# A lower bound from local energies: 6 electrons in 5 orbitals of the triplet [CH]OCC

The triplet C₃H₆O (SMILES [CH]OCC, with its heavy atoms numbered from the left). Bond lengths in Å: C3–H7 1.10. We keep 6 electrons in 5 atom-centred combinations of ROHF/6-31G* orbitals of the triplet, and freeze the other 26. They are 1 = p(O), 2 = sp(C3→H7), 3 = s(H7), 4 = sp(C1), 5 = p(C1). Only the Coulomb integrals (pp|qq) and the larger exchange integrals (pq|pq) are kept, and the mean field of the others is included in h. Off-diagonal elements of h that are smaller than 20 millihartree are dropped.

H = Σ h_pq E_pq + ½ Σ (pq|rs) (E_pq E_rs − δ_qr E_ps), where E_pq = a†_p↑ a_q↑ + a†_p↓ a_q↓. It is defined by these rounded integrals, in units of 10 millihartree, with h_pq = h_qp and (pq|rs) = (qp|rs) = (rs|pq). Any others are zero.
h11 = −250, h22 = −206, h33 = −174, h44 = −200, h55 = −196, h12 = −9, h13 = 2, h14 = 10, h15 = −2, h23 = −40
(11|11) = 77, (11|22) = 32, (11|33) = 24, (11|44) = 33, (11|55) = 35, (22|22) = 81, (22|33) = 50, (22|44) = 20, (22|55) = 23, (33|33) = 81, (33|44) = 18, (33|55) = 20, (44|44) = 62, (44|55) = 51, (55|55) = 55
(45|45) = 5

Proved bounds are rounded outwards, and the gaps between them come from the printed numbers. Means, estimates and other approximate numbers below are rounded one at a time, so a list of them can miss its exact total in the last digit, and one that shows as zero may just be small. The bounds and gains that are used to compare choices come from unrounded coefficients, so a proof with rounded ones can differ from them. Choices that are combined are tuned again together, so their gains do not simply add.

The aim is to bound the lowest energy E with four up and two down electrons from below, using only a guess at the sizes of the ground state's amplitudes.

## A trial state

For an upper bound use a Gutzwiller state ψ. Start from the determinant with these molecular orbitals, given as unnormalized combinations of orbitals 1 to 5:
two electrons in each of (20, 1, −1, −5, 1) and (0, 20, 20, 1, 0)
one up electron in each of (4, 0, −1, 20, 0) and (−1, 0, 0, 0, 20)
Expand it in occupations of the original orbitals, and multiply each term by g_p for every doubly occupied p, with g = (0.8, 0.95, 0.75, 1, 1).
Let z1 be the number of electrons in orbital 1 minus one, m1 its up electrons minus its down electrons, and so on. Summing exactly over the determinants of ψ gives, after rounding,
⟨z⟩ ≈ (0.90, 0.10, −0.09, 0.09, 0.00)
⟨z²⟩ ≈ (0.90, 0.43, 0.42, 0.09, 0.00)
The off-diagonal elements of h contribute −86.28 to its energy and the rest of H −758.34, both rounded up, so E ≤ −844.62.

## One square for each pair of determinants

Choose any positive number u_I for each determinant I. If H connects I and J by the element t, take the vector v = u_J |I⟩ ± u_I |J⟩, with the sign of t. The nonnegative operator |t| v v†/(u_I u_J) has that same element, and has |t| u_J/u_I and |t| u_I/u_J on its diagonal. Subtracting one of these for every such pair leaves a diagonal operator, with the values
e_I = H_II − Σ_J |H_IJ| u_J/u_I, summed over J ≠ I.
So E is at least the lowest of these local energies, which is Barta's inequality. The off-diagonal elements of H are the h_pq, for an electron that moves between p and q, and the exchange integrals (pq|pq), for two opposite spins that change places or a pair that moves. Measure the local energies from −774, the lowest H_II, and write a determinant by what each orbital holds.

Taking every u = 1 gives Gershgorin's bound.

The lowest local energies are those of these determinants, and of any with the same sum:
|2↑↓↑↑⟩: 0 − 2·40 − 10 − 9 − 2·2 = −103
|220↑↑⟩: 20 − 2·40 − 10 − 3·2 = −76
|↑↓↑2↑⟩: 33 − 2·40 − 2·9 − 10 = −75
So E ≥ −774 − 103 = −877. The mean local energy, weighted by u², is about −0.94.
That mean is the energy of u itself when the signs are ignored, so no choice of u can give a bound above it.

## Improving the guess

Raising u for a determinant raises its own local energy and lowers its neighbours'. So u should grow where the local energy is lowest. Take u to be a product of factors g^f, like a Jastrow factor, where each f is a simple function of the occupations. These are the families to try:
- each orbital's charge: z1, z2, z3, z4, z5
- Gutzwiller factors: z1², z2², z3², z4², z5²
- each orbital's spin: m1, m2, m3, m4, m5
- spins across the strong hops: m2 m3
- charges across the strong hops: z2 z3
- both ends of a strong hop charged: z2² z3²
- other pairs of charges: z1 z2, z1 z3, z1 z4, z1 z5, z4 z5
- other coupled spins: m1 m2, m1 m3, m1 m4, m1 m5, m4 m5
A family is promising if it accounts for much of the variation in the local energy. So each round shows the share of its variance, weighted by u², that a least-squares fit gains from the family. But the bound depends only on the lowest local energies, so a family helps only if it tells those determinants from their neighbours. The last column is the lowest local energy with that family added, when all the g are tuned to make it highest (computed, not proved). We take the best by that column, for up to four rounds. After each choice we tune the g with a preference for values near 1, round them, and then adjust them in steps of 0.01 to raise the bound. That preference, as well as the rounding, can leave the bound below the value in the table.

## Round 1

| family | share of the variance | lowest local energy |
| --- | --- | --- |
| each orbital's charge | 44% | −90.4 |
| Gutzwiller factors | 19% | −81.5 |
| each orbital's spin | 5% | −94.5 |
| spins across the strong hops | 11% | −89.7 |
| charges across the strong hops | 38% | −90.9 |
| both ends of a strong hop charged | 3% | −90.9 |
| other pairs of charges | 28% | −103.0 |
| other coupled spins | 3% | −90.3 |

Take Gutzwiller factors. Tuning, rounding and adjusting the g gives
u = 1.57^(z1²) · 0.93^(z2²) · 0.93^(z3²) · 0.89^(z4²) · 0.25^(z5²)

The lowest local energies are those of these determinants, and of any with the same sum, where the ratios are shown rounded:
|2↑↓↑↑⟩: 0 − 80·0.865 − 11·0.592 − 10·0.567 − 2·0.159 ≈ −81.70
|220↑↑⟩: 20 − 80·1.1562 − 10·0.5669 − 4·0.6849 − 2·0.1592 ≈ −81.22
|↑202↑⟩: 47 − 80·1.1562 − 11·1.6882 − 10·1.7640 ≈ −81.71
So E ≥ −774 − 81.71 = −855.71. The mean local energy, weighted by u², is about −10.78.

## Round 2

| family | share of the variance | lowest local energy |
| --- | --- | --- |
| each orbital's charge | 51% | −77.2 |
| each orbital's spin | 10% | −80.0 |
| spins across the strong hops | 11% | −78.5 |
| charges across the strong hops | 61% | −77.1 |
| both ends of a strong hop charged | 3% | −76.1 |
| other pairs of charges | 40% | −77.2 |
| other coupled spins | 10% | −78.6 |

Take both ends of a strong hop charged. Tuning, rounding and adjusting the g gives
u = 1.68^(z1²) · 0.36^(z2²) · 0.38^(z3²) · 0.68^(z4²) · 0.25^(z5²) · 6.41^(z2² z3²)

The lowest local energies are those of these determinants, and of any with the same sum, where the ratios are shown rounded:
|2↑↓↑↑⟩: 0 − 80·0.8769 − 10·0.4048 − 9·0.2143 − 2·0.2262 − 2·0.1488 ≈ −76.88
|220↑↑⟩: 20 − 80·1.14040 − 10·0.40476 − 4·0.24437 − 2·0.14881 ≈ −76.55
|↑202↑⟩: 47 − 80·1.1404 − 10·2.4706 − 9·0.7280 − 2·0.6897 ≈ −76.87
So E ≥ −774 − 76.88 = −850.88. The mean local energy, weighted by u², is about −19.93.

## Round 3

| family | share of the variance | lowest local energy |
| --- | --- | --- |
| each orbital's charge | 70% | −72.1 |
| each orbital's spin | 12% | −76.1 |
| spins across the strong hops | 12% | −75.6 |
| charges across the strong hops | 72% | −75.8 |
| other pairs of charges | 60% | −73.8 |
| other coupled spins | 12% | −75.5 |

Take each orbital's charge. Tuning, rounding and adjusting the g gives
u = 1.06^(z1²) · 0.36^(z2²) · 0.34^(z3²) · 0.72^(z4²) · 0.32^(z5²) · 6.77^(z2² z3²) · 1.91^(z1) · 0.93^(z2) · 0.84^(z3) · 1.17^(z4) · 0.57^(z5)

The lowest local energies are those of these determinants, and of any with the same sum, where the ratios are shown rounded:
|2↑↓↑↑⟩: 0 − 40·0.9174 − 40·0.7485 − 10·0.4161 − 9·0.1654 − 2·0.1411 − 2·0.0901 ≈ −72.75
|202↑↑⟩: 42 − 80·1.3361 − 10·0.4161 − 18·0.1885 − 2·0.0901 ≈ −72.62
|↑202↑⟩: 47 − 80·1.0900 − 10·2.4034 − 9·0.8932 − 2·0.2025 ≈ −72.68
So E ≥ −774 − 72.75 = −846.75. The mean local energy, weighted by u², is about −40.80.

## Round 4

| family | share of the variance | lowest local energy |
| --- | --- | --- |
| each orbital's spin | 45% | −72.1 |
| spins across the strong hops | 44% | −71.8 |
| charges across the strong hops | 17% | −71.7 |
| other pairs of charges | 17% | −71.1 |
| other coupled spins | 47% | −71.7 |

Take other pairs of charges. Tuning, rounding and adjusting the g gives
u = 1.14^(z1²) · 0.52^(z2²) · 0.49^(z3²) · 0.52^(z4²) · 0.47^(z5²) · 3.23^(z2² z3²) · 1.93^(z1) · 0.76^(z2) · 0.65^(z3) · 1.38^(z4) · 0.75^(z5) · 1.57^(z1 z2) · 1.66^(z1 z3) · 0.72^(z1 z4) · 0.89^(z1 z5) · 0.86^(z4 z5)

The lowest local energies are those of these determinants, and of any with the same sum, where the ratios are shown rounded:
|220↑↑⟩: 20 − 80·1.09877 − 10·0.34485 − 4·0.19736 − 2·0.16940 ≈ −72.48
|202↑↑⟩: 42 − 80·1.34366 − 18·0.19451 − 10·0.30847 − 2·0.15153 ≈ −72.38
|↓↑2↑↑⟩: 68 − 40·1.241 − 9·5.141 − 10·1.911 − 2·6.908 − 2·2.572 − 10·0.355 − 9·0.289 − 2·0.141 ≈ −72.41
So E ≥ −774 − 72.48 = −846.48. The mean local energy, weighted by u², is about −40.34.

## Where the slack is

The bound is about 1.86 below the upper bound. In ψ the squares account for 0.84 of that, and local energies above the lowest for 1.01. Rounding accounts for the remaining 0.01. A perfect u would make all the local energies equal, and give about −844.76 (computed, not proved), which is the lowest energy if every off-diagonal element of H is made negative. The rest of the way to E is the price of ignoring the signs, which can't all be favourable around every loop of moves.

## Result

So −846.48 ≤ E ≤ −844.62 is proved for this Hamiltonian. The window is 1.86 wide (about 19 millihartree). Diagonalizing in floating point gives E ≈ −844.72, which isn't part of the proof.

# The same method for 6 electrons in 5 orbitals of the triplet [CH]OCC with its C3–H7 bond stretched to 1.25 Å

The triplet C₃H₆O (SMILES [CH]OCC, with its heavy atoms numbered from the left), with its C3–H7 bond stretched from 1.10 to 1.25 Å. We keep 6 electrons in 5 atom-centred combinations of ROHF/6-31G* orbitals of the triplet, and freeze the other 26. They are 1 = p(O), 2 = sp(C3→H7), 3 = s(H7), 4 = sp(C1), 5 = p(C1). Only the Coulomb integrals (pp|qq) and the larger exchange integrals (pq|pq) are kept, and the mean field of the others is included in h. Off-diagonal elements of h that are smaller than 20 millihartree are dropped.

H = Σ h_pq E_pq + ½ Σ (pq|rs) (E_pq E_rs − δ_qr E_ps), where E_pq = a†_p↑ a_q↑ + a†_p↓ a_q↓. It is defined by these rounded integrals, in units of 10 millihartree, with h_pq = h_qp and (pq|rs) = (qp|rs) = (rs|pq). Any others are zero.
h11 = −249, h22 = −201, h33 = −171, h44 = −200, h55 = −195, h12 = −9, h13 = 2, h14 = 10, h15 = −2, h23 = −32, h35 = −2
(11|11) = 77, (11|22) = 32, (11|33) = 23, (11|44) = 33, (11|55) = 35, (22|22) = 78, (22|33) = 46, (22|44) = 20, (22|55) = 23, (33|33) = 77, (33|44) = 18, (33|55) = 19, (44|44) = 62, (44|55) = 51, (55|55) = 55
(45|45) = 5

The aim is to bound the lowest energy E with four up and two down electrons from below, using only a guess at the sizes of the ground state's amplitudes.

## A trial state

For an upper bound use a Gutzwiller state ψ. Start from the determinant with these molecular orbitals, given as unnormalized combinations of orbitals 1 to 5:
two electrons in each of (50, 3, −3, −11, 2) and (1, 46, 50, 1, 1)
one up electron in each of (11, 1, −2, 50, 0) and (−1, −1, 0, 0, 25)
Expand it in occupations of the original orbitals, and multiply each term by g_p for every doubly occupied p, with g = (0.75, 0.9, 0.7, 0.95, 0.95).
Summing exactly over the determinants of ψ gives, after rounding,
⟨z⟩ ≈ (0.91, 0.04, −0.02, 0.07, 0.00)
⟨z²⟩ ≈ (0.91, 0.39, 0.39, 0.07, 0.00)
The off-diagonal elements of h contribute −70.103 to its energy and the rest of H −754.668, both rounded up, so E ≤ −824.77.

## One square for each pair of determinants

The off-diagonal elements of H are the h_pq, for an electron that moves between p and q, and the exchange integrals (pq|pq), for two opposite spins that change places or a pair that moves. Measure the local energies from −770, the lowest H_II, and write a determinant by what each orbital holds.

Taking every u = 1 gives Gershgorin's bound.

The lowest local energies are those of these determinants, and of any with the same sum:
|2↑↓↑↑⟩: 0 − 2·32 − 10 − 9 − 4·2 = −91
|2↓↑↑↑⟩: 0 − 2·32 − 10 − 9 − 2·2 = −87
|202↑↑⟩: 37 − 2·32 − 2·9 − 10 − 2·2 = −59
So E ≥ −770 − 91 = −861. The mean local energy, weighted by u², is about 2.78.

## Improving the guess

Take u to be a product of factors g^f, like a Jastrow factor, where each f is a simple function of the occupations. These are the families to try:
- each orbital's charge: z1, z2, z3, z4, z5
- Gutzwiller factors: z1², z2², z3², z4², z5²
- each orbital's spin: m1, m2, m3, m4, m5
- spins across the strong hops: m1 m4, m2 m3
- charges across the strong hops: z1 z4, z2 z3
- both ends of a strong hop charged: z1² z4², z2² z3²
- other pairs of charges: z1 z2, z1 z3, z1 z5, z2 z5, z4 z5
- other coupled spins: m1 m2, m1 m3, m1 m5, m3 m5, m4 m5
The last column is the lowest local energy with that family added, when all the g are tuned to make it highest (computed, not proved).

## Round 1

| family | share of the variance | lowest local energy |
| --- | --- | --- |
| each orbital's charge | 45% | −77.9 |
| Gutzwiller factors | 22% | −64.7 |
| each orbital's spin | 5% | −78.9 |
| spins across the strong hops | 11% | −74.2 |
| charges across the strong hops | 36% | −78.8 |
| both ends of a strong hop charged | 7% | −78.8 |
| other pairs of charges | 25% | −91.0 |
| other coupled spins | 3% | −77.0 |

Take Gutzwiller factors. Tuning, rounding and adjusting the g gives
u = 1.43^(z1²) · 0.89^(z2²) · 0.89^(z3²) · 0.82^(z4²) · 0.31^(z5²)

The lowest local energies are those of these determinants, and of any with the same sum, where the ratios are shown rounded:
|2↑↓↑↑⟩: 0 − 64·0.7921 − 11·0.6224 − 10·0.5734 − 4·0.2759 − 2·0.2168 ≈ −64.81
|220↑↑⟩: 26 − 64·1.2625 − 10·0.5734 − 4·0.7857 − 2·0.3483 − 2·0.2168 ≈ −64.81
|202↑↑⟩: 37 − 64·1.2625 − 18·0.7857 − 10·0.5734 − 2·0.3483 − 2·0.2168 ≈ −64.81
So E ≥ −770 − 64.82 = −834.82. The mean local energy, weighted by u², is about −7.74.

## Round 2

| family | share of the variance | lowest local energy |
| --- | --- | --- |
| each orbital's charge | 52% | −62.3 |
| each orbital's spin | 8% | −62.7 |
| spins across the strong hops | 9% | −61.6 |
| charges across the strong hops | 64% | −60.2 |
| both ends of a strong hop charged | 3% | −58.3 |
| other pairs of charges | 26% | −60.7 |
| other coupled spins | 8% | −62.1 |

Take both ends of a strong hop charged. Tuning, rounding and adjusting the g gives
u = 2.15^(z1²) · 0.44^(z2²) · 0.47^(z3²) · 0.78^(z4²) · 0.27^(z5²) · 0.3^(z1² z4²) · 3.9^(z2² z3²)

The lowest local energies are those of these determinants, and of any with the same sum, where the ratios are shown rounded:
|20↑2↑⟩: 45 − 18·3.524 − 32·1.068 − 2·2.842 − 2·0.419 ≈ −59.13
|↓2↑↑↑⟩: 47 − 9·4.8864 − 32·1.0682 − 4·3.9410 − 20·0.5031 − 4·0.5805 ≈ −59.31
|↑202↑⟩: 52 − 64·1.240 − 10·2.756 − 9·0.376 − 2·0.352 − 2·0.147 ≈ −59.30
So E ≥ −770 − 59.31 = −829.31. The mean local energy, weighted by u², is about −15.90.

## Round 3

| family | share of the variance | lowest local energy |
| --- | --- | --- |
| each orbital's charge | 74% | −56.7 |
| each orbital's spin | 10% | −58.2 |
| spins across the strong hops | 10% | −57.9 |
| charges across the strong hops | 75% | −57.9 |
| other pairs of charges | 67% | −57.4 |
| other coupled spins | 10% | −57.9 |

Take each orbital's charge. Tuning, rounding and adjusting the g gives
u = 1.73^(z1²) · 0.47^(z2²) · 0.45^(z3²) · 0.71^(z4²) · 0.27^(z5²) · 0.38^(z1² z4²) · 3.72^(z2² z3²) · 1.26^(z1) · 0.87^(z2) · 0.83^(z3) · 1.19^(z4) · 1.05^(z5)

The lowest local energies are those of these determinants, and of any with the same sum, where the ratios are shown rounded:
|2↑↓↑↑⟩: 0 − 32·0.8247 − 32·0.7506 − 10·0.3876 − 9·0.1876 − 2·0.1713 − 2·0.1537 − 2·0.1301 − 2·0.0960 ≈ −57.08
|202↑↑⟩: 37 − 64·1.3323 − 18·0.2283 − 10·0.3876 − 2·0.2040 − 2·0.1301 ≈ −56.92
|↑202↑⟩: 52 − 64·1.21257 − 10·2.57995 − 9·0.54455 − 2·0.25869 − 2·0.12750 ≈ −57.08
So E ≥ −770 − 57.08 = −827.08. The mean local energy, weighted by u², is about −31.26.

## Round 4

| family | share of the variance | lowest local energy |
| --- | --- | --- |
| each orbital's spin | 31% | −56.4 |
| spins across the strong hops | 31% | −56.3 |
| charges across the strong hops | 9% | −56.2 |
| other pairs of charges | 10% | −55.4 |
| other coupled spins | 30% | −56.3 |

Take other pairs of charges. Tuning, rounding and adjusting the g gives
u = 1.99^(z1²) · 0.54^(z2²) · 0.54^(z3²) · 0.63^(z4²) · 0.26^(z5²) · 0.42^(z1² z4²) · 2.69^(z2² z3²) · 1.3^(z1) · 0.85^(z2) · 0.75^(z3) · 1.29^(z4) · 0.94^(z5) · 1.32^(z1 z2) · 1.42^(z1 z3) · 1.28^(z1 z5) · 1.09^(z2 z5) · 0.96^(z4 z5)

The lowest local energies are those of these determinants, and of any with the same sum, where the ratios are shown rounded:
|220↑↑⟩: 26 − 64·1.21 − 10·0.34 − 4·0.21 − 2·0.15 − 2·0.11 ≈ −56.20
|↑↓↑2↑⟩: 33 − 10·3.183 − 32·0.889 − 32·0.692 − 9·0.523 − 9·0.224 ≈ −56.15
|202↑↑⟩: 37 − 64·1.343 − 18·0.210 − 10·0.292 − 2·0.186 − 2·0.081 ≈ −56.19
So E ≥ −770 − 56.2 = −826.2. The mean local energy, weighted by u², is about −34.84.

## Where the slack is

The bound is about 1.43 below the upper bound. In ψ the squares account for 0.85 of that, and local energies above the lowest for 0.58. A perfect u would make all the local energies equal, and give about −824.90 (computed, not proved), which is the lowest energy if every off-diagonal element of H is made negative. The rest of the way to E is the price of ignoring the signs, which can't all be favourable around every loop of moves.

## Result

So −826.20 ≤ E ≤ −824.77 is proved for this Hamiltonian. The window is 1.43 wide (about 14 millihartree). Diagonalizing in floating point gives E ≈ −824.81, which isn't part of the proof.

# The same method for 6 electrons in 5 orbitals of the triplet [CH]OCC with its C3–H7 bond stretched to 2.25 Å

The triplet C₃H₆O (SMILES [CH]OCC, with its heavy atoms numbered from the left), with its C3–H7 bond stretched from 1.10 to 2.25 Å. We keep 6 electrons in 5 atom-centred combinations of ROHF/6-31G* orbitals of the triplet, and freeze the other 26. They are 1 = p(O), 2 = sp(C3→H7), 3 = s(H7), 4 = sp(C1), 5 = p(C1). Only the Coulomb integrals (pp|qq) and the larger exchange integrals (pq|pq) are kept, and the mean field of the others is included in h. Off-diagonal elements of h that are smaller than 20 millihartree are dropped.

H = Σ h_pq E_pq + ½ Σ (pq|rs) (E_pq E_rs − δ_qr E_ps), where E_pq = a†_p↑ a_q↑ + a†_p↓ a_q↓. It is defined by these rounded integrals, in units of 10 millihartree, with h_pq = h_qp and (pq|rs) = (qp|rs) = (rs|pq). Any others are zero.
h11 = −243, h22 = −176, h33 = −142, h44 = −198, h55 = −192, h12 = −8, h14 = 10, h23 = −9
(11|11) = 78, (11|22) = 32, (11|33) = 18, (11|44) = 33, (11|55) = 35, (22|22) = 63, (22|33) = 28, (22|44) = 20, (22|55) = 23, (33|33) = 61, (33|44) = 15, (33|55) = 16, (44|44) = 63, (44|55) = 51, (55|55) = 56
(45|45) = 5

The aim is to bound the lowest energy E with four up and two down electrons from below, using only a guess at the sizes of the ground state's amplitudes.

## A trial state

For an upper bound use a Gutzwiller state ψ. Start from the determinant with these molecular orbitals, given as unnormalized combinations of orbitals 1 to 5:
two electrons in each of (20, 2, −2, −5, 0) and (1, 8, 20, 0, 0)
one up electron in each of (5, 1, −1, 20, 0) and (0, 0, 0, 0, 1)
Expand it in occupations of the original orbitals, and multiply each term by g_p for every doubly occupied p, with g = (0.7, 0.85, 0.2, 0.75, 1).
Summing exactly over the determinants of ψ gives, after rounding,
⟨z⟩ ≈ (0.90, −0.04, 0.07, 0.07, 0.00)
⟨z²⟩ ≈ (0.90, 0.18, 0.16, 0.07, 0.00)
The off-diagonal elements of h contribute −20.51 to its energy and the rest of H −723.91, both rounded up, so E ≤ −744.42.

## One square for each pair of determinants

The off-diagonal elements of H are the h_pq, for an electron that moves between p and q, and the exchange integrals (pq|pq), for two opposite spins that change places or a pair that moves. Measure the local energies from −732, the lowest H_II, and write a determinant by what each orbital holds.

Taking every u = 1 gives Gershgorin's bound.

The lowest local energies are those of these determinants, and of any with the same sum:
|2↑↓↑↑⟩: 0 − 2·9 − 10 − 8 = −36
|2↑↑↑↓⟩: 5 − 10 − 8 − 5 = −18
|202↑↑⟩: 27 − 2·9 − 2·8 − 10 = −17
So E ≥ −732 − 36 = −768. The mean local energy, weighted by u², is about 24.96.

## Improving the guess

Take u to be a product of factors g^f, like a Jastrow factor, where each f is a simple function of the occupations. These are the families to try:
- each orbital's charge: z1, z2, z3, z4, z5
- Gutzwiller factors: z1², z2², z3², z4², z5²
- each orbital's spin: m1, m2, m3, m4, m5
- spins across the strong hops: m1 m2, m1 m4, m2 m3
- charges across the strong hops: z1 z2, z1 z4, z2 z3
- both ends of a strong hop charged: z1² z2², z1² z4², z2² z3²
- other pairs of charges: z1 z3, z1 z5, z2 z4, z2 z5, z4 z5
- other coupled spins: m4 m5
The last column is the lowest local energy with that family added, when all the g are tuned to make it highest (computed, not proved).

## Round 1

| family | share of the variance | lowest local energy |
| --- | --- | --- |
| each orbital's charge | 47% | −27.0 |
| Gutzwiller factors | 38% | −19.8 |
| each orbital's spin | 6% | −29.8 |
| spins across the strong hops | 9% | −26.4 |
| charges across the strong hops | 15% | −27.4 |
| both ends of a strong hop charged | 13% | −29.8 |
| other pairs of charges | 32% | −36.0 |
| other coupled spins | 0% | −30.5 |

Take Gutzwiller factors. Tuning, rounding and adjusting the g gives
u = 1.64^(z1²) · 0.7^(z2²) · 0.92^(z3²) · 0.79^(z4²)

The lowest local energies are those of these determinants, and of any with the same sum, where the ratios are shown rounded:
|2↑↓↑↑⟩: 0 − 18·0.6440 − 10·0.4817 − 8·0.4268 ≈ −19.82
|202↑↑⟩: 27 − 18·1.55280 − 16·0.87108 − 10·0.48171 ≈ −19.70
|↑↓↑2↑⟩: 31 − 10·2.08 − 16·1.15 − 18·0.64 ≈ −19.72
So E ≥ −732 − 19.83 = −751.83. The mean local energy, weighted by u², is about 21.57.

## Round 2

| family | share of the variance | lowest local energy |
| --- | --- | --- |
| each orbital's charge | 49% | −17.2 |
| each orbital's spin | 1% | −19.5 |
| spins across the strong hops | 2% | −18.3 |
| charges across the strong hops | 22% | −14.7 |
| both ends of a strong hop charged | 2% | −15.7 |
| other pairs of charges | 37% | −16.2 |
| other coupled spins | 1% | −19.8 |

Take charges across the strong hops. Tuning, rounding and adjusting the g gives
u = 1.4^(z1²) · 0.44^(z2²) · 0.34^(z3²) · 0.56^(z4²) · 0.8^(z1 z2) · 0.85^(z1 z4) · 0.33^(z2 z3)

The lowest local energies are those of these determinants, and of any with the same sum, where the ratios are shown rounded:
|2↑↓↑↑⟩: 0 − 9·0.5667 − 10·0.4000 − 9·0.3627 − 8·0.3143 ≈ −14.88
|202↑↑⟩: 27 − 18·1.7647 − 16·0.4286 − 10·0.3200 ≈ −14.82
|↑↓↑2↑⟩: 31 − 10·2.500 − 18·0.453 − 8·0.906 − 8·0.655 ≈ −14.64
So E ≥ −732 − 14.88 = −746.88. The mean local energy, weighted by u², is about 8.36.

## Round 3

| family | share of the variance | lowest local energy |
| --- | --- | --- |
| each orbital's charge | 39% | −13.9 |
| each orbital's spin | 2% | −14.3 |
| spins across the strong hops | 3% | −13.8 |
| both ends of a strong hop charged | 0% | −13.5 |
| other pairs of charges | 40% | −13.9 |
| other coupled spins | 1% | −14.4 |

Take both ends of a strong hop charged. Tuning, rounding and adjusting the g gives
u = 1.9^(z1²) · 0.48^(z2²) · 0.35^(z3²) · 0.65^(z4²) · 0.8^(z1 z2) · 0.77^(z1 z4) · 0.53^(z2 z3) · 0.98^(z1² z2²) · 0.4^(z1² z4²) · 1.45^(z2² z3²)

The lowest local energies are those of these determinants, and of any with the same sum, where the ratios are shown rounded:
|2↑↑02⟩: 24 − 20·1.559 − 8·0.486 − 5·0.593 ≈ −14.03
|↓2↑↑↑⟩: 37 − 8·3.958 − 10·0.786 − 9·0.729 − 10·0.503 ≈ −14.12
|↑2↑↓↑⟩: 42 − 8·3.958 − 10·0.786 − 9·0.729 − 10·0.503 − 5·1.000 ≈ −14.12
So E ≥ −732 − 14.12 = −746.12. The mean local energy, weighted by u², is about 5.44.

## Round 4

| family | share of the variance | lowest local energy |
| --- | --- | --- |
| each orbital's charge | 30% | −13.1 |
| each orbital's spin | 2% | −13.4 |
| spins across the strong hops | 3% | −13.3 |
| other pairs of charges | 31% | −13.0 |
| other coupled spins | 2% | −13.5 |

Take other pairs of charges. Tuning, rounding and adjusting the g gives
u = 2.14^(z1²) · 0.5^(z2²) · 0.33^(z3²) · 0.68^(z4²) · 1.14^(z1 z2) · 1.03^(z1 z4) · 0.61^(z2 z3) · 1.03^(z1² z2²) · 0.32^(z1² z4²) · 1.57^(z2² z3²) · 1.41^(z1 z3) · 1.28^(z1 z5) · 0.94^(z2 z4) · 0.97^(z2 z5) · 0.84^(z4 z5)

The lowest local energies are those of these determinants, and of any with the same sum, where the ratios are shown rounded:
|202↑↑⟩: 27 − 18·1.84839 − 16·0.28503 − 10·0.26535 ≈ −13.49
|20↑2↑⟩: 38 − 16·2.950 − 9·0.487 ≈ −13.58
|↓↑2↑↑⟩: 43 − 8·3.508 − 9·1.515 − 10·0.637 − 8·0.657 − 10·0.321 ≈ −13.54
So E ≥ −732 − 13.59 = −745.59. The mean local energy, weighted by u², is about 0.73.

## Where the slack is

The bound is about 1.17 below the upper bound. In ψ the squares account for 0.43 of that, and local energies above the lowest for 0.74. A perfect u would give about −744.50 (computed, not proved), which is the lowest energy if every off-diagonal element of H is made negative. That is E itself, to these digits, so the fermions' signs cost nothing here.

## Result

So −745.59 ≤ E ≤ −744.42 is proved for this Hamiltonian. The window is 1.17 wide (about 12 millihartree). Diagonalizing in floating point gives E ≈ −744.50, which isn't part of the proof.